A particle in a wavy disc with the harmonics 1 and 5

A hard wall follows (1.25ρ cos t, ρ sin t), with ρ = 1 + 0.2 cos t + 0.05 cos 5t. Bound the lowest eigenvalue λ of the continuum −∇² inside.

Bounds, including those on the sums u and v, are rounded outwards (lower ones down, upper ones up). Percentages come from the printed bounds.

The area is 1.2765625π, so Faber–Krahn gives λ ≥ 4.530. In polar coordinates, these two sums solve −∇²ψ = k²ψ exactly, for k = 2.14 and 2.19:

u = J₀(2.14r) + 0.47 J₁(2.14r) cos θ + 0.37 J₂(2.14r) cos 2θ − 0.12 J₃(2.14r) cos 3θ − 0.19 J₄(2.14r) cos 4θ + 4.3 J₅(2.14r) cos 5θ − 5.8 J₆(2.14r) cos 6θ
v = J₀(2.19r) + 0.49 J₁(2.19r) cos θ + 0.37 J₂(2.19r) cos 2θ − 0.03 J₃(2.19r) cos 3θ − 0.39 J₄(2.19r) cos 4θ + 4.4 J₅(2.19r) cos 5θ − 5.8 J₆(2.19r) cos 6θ

Along the part of the wall that symmetry doesn't repeat, with each term rounded to four decimals and left out if that gives zero:

t | r, θ | u on the wall | v on the wall
0° | 1.563, 0.0° | −0.3536 + 0.0952 + 0.1757 − 0.0438 − 0.0343 + 0.2888 − 0.1168 = 0.0112 | −0.3681 + 0.0833 + 0.1730 − 0.0113 − 0.0751 + 0.3240 − 0.1315 = −0.0057
15° | 1.489, 12.1° | −0.3168 + 0.1225 + 0.1634 − 0.0330 − 0.0199 + 0.1172 − 0.0272 = 0.0062 | −0.3355 + 0.1132 + 0.1622 − 0.0085 − 0.0437 + 0.1317 − 0.0307 = −0.0113
30° | 1.347, 24.8° | −0.2180 + 0.1627 + 0.1157 − 0.0093 + 0.0035 − 0.0873 + 0.0457 = 0.0130 | −0.2429 + 0.1589 + 0.1164 − 0.0024 + 0.0078 − 0.0986 + 0.0517 = −0.0091
45° | 1.252, 38.7° | −0.1332 + 0.1644 + 0.0380 + 0.0131 + 0.0159 − 0.1108 + 0.0221 = 0.0095 | −0.1607 + 0.1640 + 0.0384 + 0.0034 + 0.0352 − 0.1254 + 0.0251 = −0.0200
60° | 1.202, 54.2° | −0.0831 + 0.1317 − 0.0531 + 0.0263 + 0.0123 + 0.0015 − 0.0235 = 0.0121 | −0.1114 + 0.1325 − 0.0539 + 0.0069 + 0.0273 + 0.0017 − 0.0266 = −0.0235
75° | 1.121, 71.5° | 0.0035 + 0.0777 − 0.1272 + 0.0196 − 0.0033 + 0.0695 − 0.0070 = 0.0328 | −0.0253 + 0.0791 − 0.1298 + 0.0051 − 0.0074 + 0.0789 − 0.0080 = −0.0074
90° | 1.000, 90.0° | 0.1440 − 0.1417 − 0.0082 + 0.0102 = 0.0043 | 0.1159 − 0.1454 − 0.0183 + 0.0117 = −0.0361
105° | 0.917, 108.5° | 0.2460 − 0.0864 − 0.1017 − 0.0122 − 0.0017 − 0.0276 − 0.0022 = 0.0142 | 0.2195 − 0.0897 − 0.1047 − 0.0032 − 0.0037 − 0.0315 − 0.0026 = −0.0159
120° | 0.935, 125.8° | 0.2240 − 0.1586 − 0.0411 − 0.0148 + 0.0052 − 0.0005 − 0.0057 = 0.0085 | 0.1971 − 0.1644 − 0.0423 − 0.0039 + 0.0115 − 0.0005 − 0.0065 = −0.0090
135° | 1.012, 141.3° | 0.1297 − 0.2058 + 0.0315 − 0.0082 + 0.0077 + 0.0426 + 0.0068 = 0.0043 | 0.1015 − 0.2118 + 0.0323 − 0.0022 + 0.0172 + 0.0484 + 0.0077 = −0.0069
150° | 1.038, 155.2° | 0.0991 − 0.2360 + 0.0957 + 0.0054 + 0.0015 + 0.0274 + 0.0108 = 0.0039 | 0.0706 − 0.2423 + 0.0981 + 0.0014 + 0.0033 + 0.0312 + 0.0123 = −0.0254
165° | 0.980, 167.9° | 0.1678 − 0.2613 + 0.1263 + 0.0140 − 0.0051 − 0.0186 − 0.0027 = 0.0204 | 0.1401 − 0.2697 + 0.1297 + 0.0037 − 0.0113 − 0.0212 − 0.0031 = −0.0318
180° | 0.938, 180.0° | 0.2203 − 0.2709 + 0.1311 + 0.0156 − 0.0065 − 0.0307 − 0.0071 = 0.0518 | 0.1934 − 0.2806 + 0.1349 + 0.0041 − 0.0146 − 0.0350 − 0.0081 = −0.0059

A fine grid with a bound on the second derivative proves u ≥ 0.0021 and v ≤ −0.0055 on the whole wall. As v(0) = 1, a nodal domain of v lies inside, so λ ≤ 2.19² = 4.7961. If u were negative somewhere inside, that nodal domain would have the level 2.14², and so by Faber–Krahn an area of at least 1.262π. For r ≤ 0.15, |Jₘ(x)| ≤ (x/2)ᵐ/m! gives u ≥ J₀(0.321) − 0.081 > 0. The remaining area 1.2540625π is too small. So u is positive, and by Barta λ ≥ 2.14² = 4.5796. Linear programs for the coefficients, which must leave a margin for the gaps in the grid, give:

highest order | lower | upper | gap/upper | time
0 | 2.36 | 6.97 | 66% | 0.2 s
1 | 3.34 | 5.79 | 42% | 0.3 s
2 | 4.20 | 5.10 | 18% | 0.4 s
4 | 4.31 | 5.00 | 14% | 0.5 s
7 | 4.61 | 4.74 | 2.7% | 0.9 s
11 | 4.651 | 4.698 | 1.0% | 1.3 s
17 | 4.665 | 4.684 | 0.41% | 2.0 s

The best lower bound, 4.665, beats Faber–Krahn by 3.0%.